Periodic minorants for the fluxonium potential 0.125φ² − 16 cos φ

A Josephson junction shunted by an inductor, at zero flux, has H = 4n² + V in units of its charging energy, with V = 0.125φ² − 16 cos φ. Here n = −i d/dφ, and φ runs over the whole line. Bound the two lowest levels, E₀ and E₁.

Bounds, including those on π² and E₁ − E₀, are rounded outwards (lower ones down, upper ones up). Gaps come from the printed numbers.

Replacing the cosine by −16 leaves an oscillator of frequency √2, so E₀ ≥ −15.30 and E₁ ≥ −13.88. To do better, take a whole number M, put z = cos(φ/M), and keep the first J of the positive terms in φ² = M²[2(1 − z) + (1/3)(1 − z)² + (4/45)(1 − z)³ + …], for |φ| ≤ πM. Neumann cuts at ±πM only lower the levels, so in each parity the lesser of the inner level and the least V outside is a lower bound. With M = 4, V > 3.6 outside, as π² > 9.8, and J = 1 gives V ≥ −128z⁴ + 128z² − 4z − 12 inside. The inner problem's lowest even and odd states ψ have the sign of a factor G, so μₜ = ∫zᵗGψ dφ are moments of a positive measure (Handy and Bessis). Write (H − E)Gh(z) = GR, with primes for d/dz. Then ∫GRψ dφ = 0 is their recursion.
For E₀, with G = 1 and μ₀ = 1:
  R = (0.25z² − 0.25)h″ + 0.25zh′ + (−128z⁴ + 128z² − 4z − 12 − E)h
  −128μₜ₊₄ + 128μₜ₊₂ − 4μₜ₊₁ + [0.25(t² − 48) − E]μₜ − 0.25t(t − 1)μₜ₋₂ = 0
  μ₄ = (−12 − E − 4μ₁ + 128μ₂)/128
  μ₅ = (−47μ₁ − 4Eμ₁ − 16μ₂ + 512μ₃)/512
  μ₆ = (−25 − 2E − 8μ₁ + 234μ₂ − 2Eμ₂ − 8μ₃)/256
At E = −11.3,
  h = z⁶ − 2z⁵ + 2.06z³ − 0.75z² − 0.637z + 0.32926
  h′ = 6z⁵ − 10z⁴ + 6.18z² − 1.5z − 0.637
  h″ = 30z⁴ − 40z³ + 12.36z − 1.5
  R = −128z¹⁰ + 256z⁹ + 128z⁸ − 523.68z⁷ + 112.3z⁶ + 334.116z⁵ − 153.88528z⁴ − 65.343z³ + 44.46828z² − 4.12039z + 0.144518
R is positive for −1 < z < 1. As h > 0 too, the local energy E + R/h exceeds E, and E₀ > −11.3 (Barta).
For E₁, with G = sin(φ/8) and μ₀ = 1:
  R = (0.25z² − 0.25)h″ + (0.5z + 0.25)h′ + (−128z⁴ + 128z² − 4z − 11.9375 − E)h
  −128μₜ₊₄ + 128μₜ₊₂ − 4μₜ₊₁ + [0.0625(4t² + 4t − 191) − E]μₜ + 0.25tμₜ₋₁ − 0.25t(t − 1)μₜ₋₂ = 0
  μ₄ = (−191 − 16E − 64μ₁ + 2048μ₂)/2048
  μ₅ = (4 − 183μ₁ − 16Eμ₁ − 64μ₂ + 2048μ₃)/2048
  μ₆ = (−199 − 16E − 56μ₁ + 1881μ₂ − 16Eμ₂ − 64μ₃)/2048
At E = −7.2,
  h = z⁸ − 0.4z⁷ − z⁶ + 0.27z⁵ + 0.44z⁴ − 0.073z³ − 0.092z² + 0.008z + 0.01
  h′ = 8z⁷ − 2.8z⁶ − 6z⁵ + 1.35z⁴ + 1.76z³ − 0.219z² − 0.184z + 0.008
  h″ = 56z⁶ − 16.8z⁵ − 30z⁴ + 5.4z³ + 5.28z² − 0.438z − 0.184
  R = −128z¹² + 51.2z¹¹ + 256z¹⁰ − 89.76z⁹ − 169.4575z⁸ + 46.199z⁷ + 46.5535z⁶ − 8.682125z⁵ − 4.811z⁴ + 0.6088375z³ + 0.1711z² − 0.0104z + 0.000625
R is positive for −1 < z < 1, with minimum 3.8×10⁻⁴ at z ≈ −0.275. Also h > 0, so E₁ > −7.2.

The table has the best bounds found for other M and J too, each with an exactly checked h. Diagonalization guides the choice of M, E and the highest moment, and the times leave out the lower orders run first. The gap is from E₀'s lower bound to its best upper bound, which is given below, relative to E₁ − E₀ ≈ 4.84.

M | J | highest moment in either parity | E₀ ≥ | E₁ ≥ | gap | seconds
4 | 1 | 32 | −10.55764 | −6.66 | 6.4×10⁻⁵ | 0.7
4 | 2 | 32 | −10.5573375 | −6.00 | 1.1×10⁻⁶ | 0.9
5 | 1 | 40 | −10.55753 | −6.33 | 4.1×10⁻⁵ | 2
5 | 3 | 40 | −10.55733210 | −5.746 | 2.9×10⁻⁸ | 2
6 | 4 | 48 | −10.557331993 | −5.7177 | 6.8×10⁻⁹ | 4
7 | 7 | 56 | −10.55733268 | −5.7154608 | 1.5×10⁻⁷ | 8

For M = 5 and J = 3 the potential is (−18432z⁵ + 23020z³ + 135z² − 6420z + 545)/72. Moments up to z⁸, z¹², z¹⁶, z²⁰, z²⁴, z³² and z⁴⁰ give E₀ ≥ −12.7, −11.07, −10.647, −10.571, −10.5593, −10.557351 and −10.55733210.

From above, a Gaussian of variance v, and φ times it, have the energies
  1/v + 0.125v − 16 exp(−0.5v)
  3/v + 0.375v − 16(1 − v) exp(−0.5v)

oscillator states of each parity | v | E₀ ≤ | E₁ ≤
1 | 0.6 | −10.11 | 0.49
4 | 0.6 | −10.55671 | −0.24
12 | 0.6 | −10.557331959 | −5.51
45 | 1 | −10.557331960 | −5.7154570

So the best bounds put the transition energy E₁ − E₀ in [4.84187116, 4.84187500].